Heat-bath dynamics of the paths of a 3-state Markov chain

A doubly infinite sequence of the letters a, b, c is a stationary Markov chain, whose transition matrix is [[2,0,2], [2,1,1], [1,2,1]]/4. At rate 1 each site is redrawn given all the others. Bound the generator's gap Δ in equilibrium.

All bounds are rounded outwards (lower ones down, upper ones up). The percentage width comes from the printed bounds.

Minus the generator is H = Σhᵢ, with projectors hᵢ = 1 − (conditional average over site i). In each context, with a dot for that site, the odds of a:b:c are
2:0:1 in a·a a·c
4:2:1 in b·a
0:1:2 in b·b
4:1:1 in b·c
2:4:1 in c·a
0:1:1 in c·b
2:2:1 in c·c
Elsewhere its value is forced.
The moves connect all fillings of 2 or more sites, so only constants are invariant.

Path coupling gives Δ ≥ κ if a one-site difference between two copies always heals faster, by κ, than it spreads. The same update rule extends to forbidden configurations, so the copies may pass through those. The difference heals at rate 1, and spreads at the total variation by which it shifts a neighbour's law. When the site beyond is a, b, c, that is:
difference | left | right | worst total
a/b | 2/3, 4/7, 5/14 | 2/7, 1/3, 1/6 | 1
a/c | 0, 5/42, 6/35 | 4/7, 1/2, 2/5 | 26/35
b/c | 2/3, 2/3, 2/5 | 2/7, 1/6, 4/15 | 20/21
So κ = 1 − 1 = 0, which fails.

H² is H plus anticommutators, and only nearby ones can be negative. They obey {hᵢ,hⱼ} ≥ −c(hᵢ + hⱼ), with c the largest canonical correlation below 1 between the two sites, given the rest. The leading cases, one for each nonzero value:
context | joint weights | c²
a··a | [[4,0,2], [0,0,0], [2,4,1]] | 8/21
a··b | [[0,0,2], [0,0,0], [0,1,1]] | 2²/(2·2·1·3) = 1/3
a··c | [[4,0,2], [0,0,0], [2,2,1]] | 4/15
b··a | [[8,0,4], [4,2,1], [2,4,1]] | 9261x² − 3066x + 32 = 0, x = 0.320
b··b | [[0,0,8], [0,1,2], [0,2,2]] | 11/36
b··c | [[8,0,4], [4,1,1], [2,2,1]] | 11340x² − 2655x + 32 = 0, x = 0.221
c··a | [[4,0,2], [8,4,2], [2,4,1]] | 5145x² − 1057x + 16 = 0, x = 0.189
c··b | [[0,0,2], [0,1,2], [0,1,1]] | 11/60
c··c | [[4,0,2], [8,2,2], [2,2,1]] | 6300x² − 957x + 16 = 0, x = 0.133
So c ≤ 0.618: H² ≥ (1 − 2c)H has coefficient −0.236 and fails.

The transfer matrix on a, b, c is [[2,0,2], [2,1,1], [1,2,1]]/4. From (x − 1)(16x² + 1) = 0 its top eigenvalue is 1, with left vector (7, 4, 6) and right (1, 1, 1). So P(aa) = 7/34, P(ac) = 7/34, P(ba) = 2/17, P(bb) = 1/17, P(bc) = 1/17, P(ca) = 3/34, P(cb) = 3/17, P(cc) = 3/34.

Upper bounds. A test function Σₓe^(ikx)uₓ gives Δ ≤ f/S, its Dirichlet form over its variance, per site. Below, [w] is 1 where the string w occurs and 0 elsewhere. For u = [a] − [b] at k = π/3, f sums probability × rate × |change|² over one direction of each move that contributes: a(c→a)a 7/136 × 2/3 × 1; a(c→a)c 7/136 × 2/3 × 1; b(b→a)a 1/34 × 4/7 × 4; b(b→a)c 1/68 × 2/3 × 4; b(c→a)a 1/68 × 4/7 × 1; b(c→a)c 1/68 × 2/3 × 1; b(c→b)a 1/68 × 2/7 × 1; b(c→b)b 1/34 × 1/3 × 1; b(c→b)c 1/68 × 1/6 × 1; c(b→a)a 3/34 × 2/7 × 4; c(b→a)c 3/68 × 2/5 × 4; c(c→a)a 3/136 × 2/7 × 1; c(c→a)c 3/136 × 2/5 × 1; c(c→b)a 3/136 × 4/7 × 1; c(c→b)b 3/68 × 1/2 × 1; c(c→b)c 3/136 × 2/5 × 1. S is the Fourier sum of the covariances at all distances. The best few distinct bounds from each length of string, with k the best multiple of π/2 or π/3 for each u:
u | mean | covariance at distance 0, 1, … | k | S | f | Δ ≤
[a] | 7/17 | 70/289, 21/578, −35/2312 | π/3 | 1218/4097 | 6/35 | 0.577
[c] | 6/17 | 66/289, −21/578, −33/2312 | 2π/3 | 1158/4097 | 17/105 | 0.573
[a] − [b] | 3/17 | 178/289, 67/578, −89/2312 | π/3 | 3206/4097 | 157/357 | 0.562
[b] − [c] | −2/17 | 166/289, −59/578, −83/2312 | 2π/3 | 2962/4097 | 734/1785 | 0.569
[ac] | 7/34 | 189/1156, −49/1156, −77/4624 | π/2 | 203/1020 | 38/255 | 152/203
[cb] | 3/17 | 42/289, −9/289, −21/2312 | π/2 | 14/85 | 211/1785 | 211/294
[acb] | 7/68 | 427/4624, −49/4624, −49/4624 | 2π/3 | 0.1175 | 781/8160 | 0.815
[cba] | 3/34 | 93/1156, −9/1156, −9/1156 | 2π/3 | 837/8194 | 499/5712 | 0.856
Optimizing u on 2, 3, 4, 5, 6 sites (5, 13, 34, 89, 233 parameters, 0.4 s) gives Δ ≤ 0.3905, 0.38523, 0.38481, 0.38479, 0.38479 at k = π/2.

Lower bounds. Let εₘ be the least nonzero level of m consecutive terms with the worst fixed boundary. Terms more than 1 apart commute, so their products are ≥ 0, and ‖h‖ ≤ 1. Squaring the block and adding its translates, as Knabe did, then gives Δ ≥ (mεₘ − 1)/(m − 1). Gosset and Mozgunov's weights j(m + 1 − j) on the terms give (28/27)(ε₆ − 3/28) at m = 6. A semidefinite program also finds a γ for which H² − γH splits into positive m-term pieces and positive distant products, so Δ ≥ γ.
m | largest matrix | εₘ ≥ | that boundary | Knabe | Gosset–Mozgunov | unknowns in the program | γ | seconds
2 | 8 | 0.3827 | a…a | none | none | 16 | 0.303 | 0.05
3 | 21 | 0.4013 | a…c | 0.101 | 0.140 | 155 | 0.3783 | 0.09
4 | 55 | 0.3867 | a…a | 0.182 | 0.222 | 1180 | 0.38392 | 0.8
5 | 144 | 0.3904 | a…a | 0.238 | 0.270 | 8394 | 0.38466 | 88
6 | 377 | 0.3849 | a…a | 0.261 | 0.288 | – | not run | 0.5

So 0.38466 ≤ Δ ≤ 0.38479, a width of 0.034% of the upper bound.